Extending a lower bound as orbitals are added: one Na–C σ bond and three empty orbitals of methylsodium with its Na–C bond stretched to 3.35 Å

Methylsodium (CH₃Na, SMILES [Na]C), with its Na–C bond stretched from 2.33 to 3.35 Å. Its heavy atoms lie along y. We keep 2 electrons in 5 localized RHF/def2-SVP orbitals, and freeze the other 18. Filled in the mean field: 1 = σ(Na–C). Empty: 2 = σ*(Na–C), 3 = sp(Na), 4 = px(Na), 5 = pz(Na).

Let a_p and b_p remove an up and a down electron from orbital p, and E_pq = a_p†a_q + b_p†b_q. Then H = Σ h_pq E_pq + ½ Σ (pq|rs) (E_pq E_rs − δ_qr E_ps) is defined by these rounded integrals, with h_pq = h_qp and (pq|rs) = (qp|rs) = (rs|pq). Any others are set to zero. That can drop small repulsion integrals, apart from their mean field, which we add to h. With that and the rounding, this H is only a model of the active space. Energies are in millihartree.
h11 = −665, h22 = −388, h33 = −233, h44 = −248, h55 = −248, h12 = 117, h13 = 23, h23 = −33
(11|11) = 423, (11|22) = 309, (11|33) = 143, (11|44) = 166, (11|55) = 166, (22|22) = 265, (22|33) = 158, (22|44) = 184, (22|55) = 184, (33|33) = 231, (33|44) = 184, (33|55) = 184, (44|44) = 208, (44|55) = 182, (55|55) = 208
(12|12) = 93, (13|13) = 7, (14|14) = 9, (15|15) = 9, (23|23) = 8, (24|24) = 29, (25|25) = 29, (34|34) = 20, (35|35) = 20, (45|45) = 13
(11|12) = −117, (11|13) = −23, (11|23) = −23, (22|12) = −51, (22|13) = −13, (22|23) = −12, (33|12) = 19, (33|13) = 12, (33|23) = 16, (44|12) = 23, (44|23) = 7, (55|12) = 23, (55|23) = 7
(12|13) = 2, (12|23) = 8, (13|23) = 7, (14|24) = 16, (14|34) = 6, (15|25) = 16, (15|35) = 6, (24|34) = 11, (25|35) = 11

We have numbered the empty orbitals roughly in order of falling occupation, from a preliminary diagonalization of the whole active space. We begin with orbitals 1 to 4, dropping every term of H that has another, and then bring back orbital 5. H, E₀, the operators and the sums over orbitals always refer to the orbitals kept so far.

E₀ is the lowest energy of this finite-basis H for 2 electrons with total spin 0. ⟨H⟩ is linear in the moments γ_pq = ⟨E_pq⟩ and Γ(pq|rs) = ⟨E_pq E_rs⟩ − δ_qr γ_ps, the spin-free one- and two-electron reduced density matrices (RDMs). As H is real, we can take the state to be real, with γ_pq = γ_qp and Γ(pq|rs) = Γ(rs|pq) = Γ(qp|sr). Minimizing ⟨H⟩ over all values of the moments that meet a chosen set of necessary conditions is a semidefinite program, and gives a lower bound (the variational 2-RDM method, or bootstrap).

Our operators are the excitations E_pq, the triplet excitations M_pq = √6 b_p†a_q, the singlet pairs S_pq = b_q a_p + b_p a_q, the triplet pairs T_pq = √6 a_q a_p, the hole pairs S† and T†, and c_p = √2 a_p and c†. The square roots only clear fractions. Averaging a state over all directions of its spin leaves γ and Γ unchanged, so we always do so, for trial states too. Then γ and Γ determine the averages of our operators' products. Normal ordering gives
⟨E_pq†E_rs⟩ = δ_pr γ_qs + Γ(qp|rs)
⟨M_pq†M_rs⟩ = 3δ_pr γ_qs − Γ(qp|rs) − 2Γ(qs|rp)

The N-representability conditions that we impose are:
- Sum rules, two for the number of electrons and one for the total spin: Σ γ_pp = 2, Σ_r Γ(pq|rr) = γ_pq and Σ_r Γ(pr|rq) = γ_pq.
- Box bounds: 0 ≤ γ_pp ≤ 2, 0 ≤ Γ(pp|qq) ≤ 4, and any other γ is within ±1 and Γ within ±2.
- ⟨A†A⟩ ≥ 0 for each single operator A above.
- The square O†O has ⟨O†O⟩ ≥ 0 for every real combination O of the operators in a chosen basis, so that their moment matrix ⟨A†B⟩ is positive semidefinite. It has a block for each type of operator, and the constant 1 counts as type E. Complete blocks give the P (S, T), Q (S†, T†) and G (E, M) conditions. With only two electrons, P alone would already be exact.

This H is small enough to diagonalize, so we do that first. To make a trial state, we take the main kets of the exact lowest state, and optimize and round their amplitudes. This trial state, which we don't normalize, gives an upper bound. In its kets, pq creates the singlet pair a_p†b_q† + a_q†b_p†, and pp creates a_p†b_p†.
ψ = 200|11⟩ − 52|22⟩ + 17|13⟩ + 16|12⟩ − 12|23⟩ − 4|33⟩
Its energy is U ≈ −931.738, and its correlation energy, counted from its first ket, is 25. The orbitals hold 1.84, 0.14, 0.02 and 0.00 electrons. By the gap we mean U minus the lower bound, and by a gain or loss a rise or fall of the lower bound. We also solve with complete blocks beforehand, and use that bound and E₀ to judge our progress and decide when to stop.

We start with an empty basis. The bound is then −3037.

At each step we look for single operators or small groups that would rule out the current minimizer, and shortlist them, mainly by cheap estimates that use ψ. We try each candidate by solving again, and keep the one that raises the bound most per operator. Those that we show or work through are picked afterwards: the winner, and a sample that favours large gains and violations. Choices are made before rounding, and ties or very near ties are broken arbitrarily. Gains, losses and computed bounds follow from the rounded gaps, so a very small gain or loss shows as zero. Moments, matrix entries, weights and other diagnostics are each rounded from unrounded values, so they can disagree in the last digits, or show as zero when small. Numbers are computed in floating point unless they are called proved. Proved bounds are rounded outwards, and the windows between them come from the printed numbers, as do percentages. By the minimizer we mean the optimal moments, taken near their analytic centre if they aren't unique.

In tables, O combines the new operators, and perhaps some already in the basis, so that its square has a negative average at the minimizer.

Steps 1 to 5, showing only what we keep:
step | gap | add | O | ⟨O†O⟩ | in ψ | gain
1 | 2105 | M11, M12 | M11 + M12 | −18 | 0.2 | 704
2 | 1401 | M22 | M12 + M22 | −12 | 0.7 | 308
3 | 1093 | M13 | M11 + M13 | −18 | <0.1 | 218
4 | 875 | M32 | M13 − M32 | −12 | 0.4 | 184
5 | 691 | M21 | M12 + M13 − M21 | −18 | 2.6 | 199

The dual solution is a certificate: it writes ⟨H⟩ as the bound plus nonnegative terms, such as weighted squares. A term's slack is its value in ψ, so the slacks add up to the gap and show where the bound, or ψ, falls short. In a tight certificate, an operator's square can therefore have a large weight only if the operator nearly annihilates ψ. A certificate's split into squares isn't unique, so squares that we quote in different places can come from different splits.

Step 6. The gap is 492. We try 22 candidates, and show 8.
Terms with most slack, taking at most one from each block: 44(2 − Γ(11|23)) has 88; 32(2 + Γ(14|24)) has 64.
The off-diagonal moments that lower the minimizer's energy most, relative to ψ, are Γ(11|12) = 0.59 (0.15 in ψ; coefficient −234 in ⟨H⟩, counting every term with this moment), Γ(12|44) = −2 (0.00 in ψ; coefficient 46 in ⟨H⟩), Γ(11|23) = 2 (0.01 in ψ; coefficient −46 in ⟨H⟩) and Γ(14|24) = −2 (0.00 in ψ; coefficient 32 in ⟨H⟩).
add | O | ⟨O†O⟩ | in ψ | gain
E14, E24, E43 | E14 + E24 + 0.9 E43 | −11 | <0.1 | 95
M14, M24 | M14 − M24 | −12 | 0 | 24
M23 | M23 − M32 | −8.3 | 0.50 | 111
M24, M43 | M24 − 0.9 M43 | −9.5 | 0.05 | 40
M31 | M13 − M31 | −11 | 5.3 | 29
M33 | M13 − 0.9 M33 | −8.7 | 0.05 | 61
M44 | M13 + M44 | −10 | <0.1 | 61
S22, S33, S44 | S33 + S44 + 0.9 S22 | −21 | 0.2 | 113
We keep M23, which moves an electron from sp(Na) to σ*(Na–C) and flips its spin. Since M23 takes an electron from the nearly empty sp(Na), it nearly annihilates ψ, and its square averages to only 0.041 there. The new certificate has M23 in the square of M22 − 0.51 M23 + 0.38 M11 + 0.06 M32 + …, with weight 42, and its cross terms with M23 supply all of the coefficient 8 of Γ(23|23) in ⟨H⟩.

Step 7. The gap is 381. We try 22 candidates, and show 13.
(a) The minimizer has Γ(13|33) = −1.66 (0.00 in ψ; coefficient 24 in ⟨H⟩), γ33 = 0.60, Γ(11|33) = 0.47, Γ(13|31) = 0.47 and Γ(33|33) = 0. For O = M13 − 0.9 M33,
⟨O†O⟩ = [3γ33 − 2Γ(11|33) − Γ(13|31)] + 0.81[3γ33 − 3Γ(33|33)] + 5.4Γ(13|33) = 0.39 + 1.46 − 8.96 = −7.11, against 0.05 in ψ.
Adding M33 gains 56.
(b) The minimizer has Γ(13|13) = −2 (−0.04 in ψ; coefficient 7 in ⟨H⟩) and γ11 = 0.71. For O = M13 − M31,
⟨O†O⟩ = [3γ33 − 2Γ(11|33) − Γ(13|31)] + [3γ11 − 2Γ(11|33) − Γ(13|31)] + 6Γ(13|13) = 0.39 + 0.72 − 12.00 = −10.89, against 5.3 in ψ.
Adding M31 would constrain Γ(13|13), whose box-bound term has slack 14. It gains 21.
(c) The minimizer has Γ(14|42) = −2 (0.00 in ψ; coefficient 32 in ⟨H⟩), Γ(14|24) = −2 (0.00 in ψ; coefficient 32 in ⟨H⟩), Γ(24|24) = −2 (0.00 in ψ; coefficient 29 in ⟨H⟩), γ22 = 0.69, γ44 = 0, Γ(14|41) = 0 and Γ(24|42) = 0. For O = E14 + E24 + 0.9 E42,
⟨O†O⟩ = [γ44 + Γ(14|41)] + [γ44 + Γ(24|42)] + 0.81[γ22 + Γ(24|42)] + 2Γ(14|42) + 1.8Γ(14|24) + 1.8Γ(24|24) = 0.00 + 0.00 + 0.56 − 4.00 − 3.60 − 3.60 = −10.64, against 0.1 in ψ.
Adding E14, E24 and E42 would constrain Γ(14|24), Γ(24|24) and Γ(14|42), whose box-bound terms have slack 64 + 58 + 28 = 150. They gain 133.
Gains from other candidates: E14 and E42 → 56; E24 and E42 → 50; M14, M34 and M43 → 79; M14 and M43 → 23; M44 → 56; S12 and S44 → 64; S13, S33 and S44 → 83; S22 and S44 → 58; S23 and S44 → 44; S33 and S44 → 40.
We keep M33, which flips the spin in sp(Na). The sum M11 + M22 + M33 is √6 times the spin-lowering operator of σ(Na–C), σ*(Na–C) and sp(Na) together, whose spins largely cancel: its square averages to 0 in ψ, against 0.059 for M33 alone. The new certificate has M33 in the square of M11 + 0.61 M12 + 0.45 M22 − 0.24 M13 + 0.22 M33 + …, with weight 38, and its cross terms with M33 supply 12 of the coefficient 24 of Γ(13|33) in ⟨H⟩.

Steps 8 to 11, showing only what we keep:
step | gap | add | O | ⟨O†O⟩ | in ψ | gain
8 | 325 | S11, S22, S33, S44 | S44 + 0.9 S11 + 0.8 S33 + 0.5 S22 | −24 | 2.1 | 150
9 | 175.4 | S12 | S12 + S44 | −8.0 | 0.02 | 83.0
10 | 92.4 | S23 | S23 + S44 | −7.9 | 0.01 | 66.0
11 | 26.38 | S13 | S13 + S44 | −7.9 | 0.03 | 26.36

With 15 operators added, the gap is 0.023. We stop here, and accept this gap against the 0.023 that complete blocks would leave. We try removing each operator in turn, and drop M32, which adds little. The gap is then 0.023.

The sum-of-squares certificate for the conditions that we chose, rounded to rational numbers and verified in exact arithmetic, proves E₀ ≥ −931.761.

With the trial state, we have proved −931.761 ≤ E₀ ≤ −931.737, a window of 0.024, or 0.10% of ψ's correlation energy. Our earlier diagonalization gave E₀ ≈ −931.760, so the lower bound is off by 0.001 and the upper by 0.023.

Now bring back orbital 5, pz(Na). That can lower E₀, so the last lower bound need not hold.

As before, we first diagonalize H, solve with complete blocks, and make a trial state:
ψ = 200|11⟩ − 52|22⟩ + 17|13⟩ + 16|12⟩ − 12|23⟩ − 4|33⟩
Its energy is U ≈ −931.738, and its correlation energy, counted from its first ket, is 25. The orbitals hold 1.84, 0.14, 0.02, 0.00 and 0.00 electrons.

With the basis that we have, the bound is −1205.7.

No operator in the basis acts on the new orbital yet. So for as long as box bounds account for over 30% of the gap, we try whole classes of operators that do, and keep the class that gains most per operator if it closes at least a fifth of the gap. The gap is 274.0.
Slack in each block or other part of the certificate, leaving out any that rounds to zero: box bounds 274.
Off the diagonal, the energy is lowered most by Γ(15|25) = −2 (0.00 in ψ; coefficient 32 in ⟨H⟩), Γ(25|25) = −2 (0.00 in ψ; coefficient 29 in ⟨H⟩) and Γ(25|35) = −2 (0.00 in ψ; coefficient 22 in ⟨H⟩).
add | gain
E15, E25, E35, E45 | 0.0
E15, E25, E35, E45, E51, E52, E53, E54, E55 | 249.4
E51, E52, E53, E54 | 0.0
M15, M25, M35, M45 | 0.0
M15, M25, M35, M45, M51, M52, M53, M54, M55 | 268.2
M51, M52, M53, M54 | 0.0
S15, S25, S35, S45, S55 | 274.0
S15†, S25†, S35†, S45†, S55† | 0.0
T15, T25, T35, T45 | 0.0
T15†, T25†, T35†, T45† | 0.0
We keep S15, S25, S35, S45 and S55.

With 5 operators added, the gap is 0.039. We stop here, and accept this gap against the 0.038 that complete blocks would leave. We try removing each operator in turn, and drop S15, S25, S35 and S45, which add little. The gap is then 0.039.

The sum-of-squares certificate for the conditions that we chose, rounded to rational numbers and verified in exact arithmetic, proves E₀ ≥ −931.777. These are some of its main squares:
weight | operator | slack
109 | S23 + 0.35 S13 − 0.33 S22 − 0.25 S12 + … | 0.001
65 | S12 − 0.58 S22 − 0.25 S13 − 0.21 S11 | 0.003
63 | M11 + 0.84 M12 + 0.4 M33 + 0.25 M22 + … | 0.002
35 | M13 − 0.48 M22 + 0.41 M23 − 0.25 M33 + … | 0.002
6.2 | M23 − 0.58 M22 + 0.17 M12 − 0.12 M33 + … | 0.0001
The operator S23 − 0.3 S22 takes an electron from the combination of orbitals φ3 − 0.3φ2 (where φ_p is orbital p), which holds only 0.007 electrons. So its square averages to only 0.0012 in ψ, against 0.013 for S23 alone.
To see why S22 and S11 go together, note that S22|22⟩ = S11|11⟩. These kets have amplitudes −52 and 200 in ψ, so they cancel in S22 + 0.26 S11. Its square averages to 0 in ψ, against 0.25 for S22 alone.
Since M13 takes an electron from the nearly empty sp(Na), it nearly annihilates ψ, and its square averages to only 0.022 there.

With the trial state, we have proved −931.777 ≤ E₀ ≤ −931.737, a window of 0.040, or 0.16% of ψ's correlation energy. Our earlier diagonalization gave E₀ ≈ −931.776, so the lower bound is off by 0.001 and the upper by 0.039.

Here is a summary, with the gaps that complete blocks would leave, alone and with the T1 and T2 conditions (⟨O†O + OO†⟩ ≥ 0 for every cubic O):
orbitals | operators kept | gap | with P, Q and G | with T1 and T2 too
4 | 14 | 0.023 | 0.023 | 0.023
5 | 15 | 0.039 | 0.038 | 0.038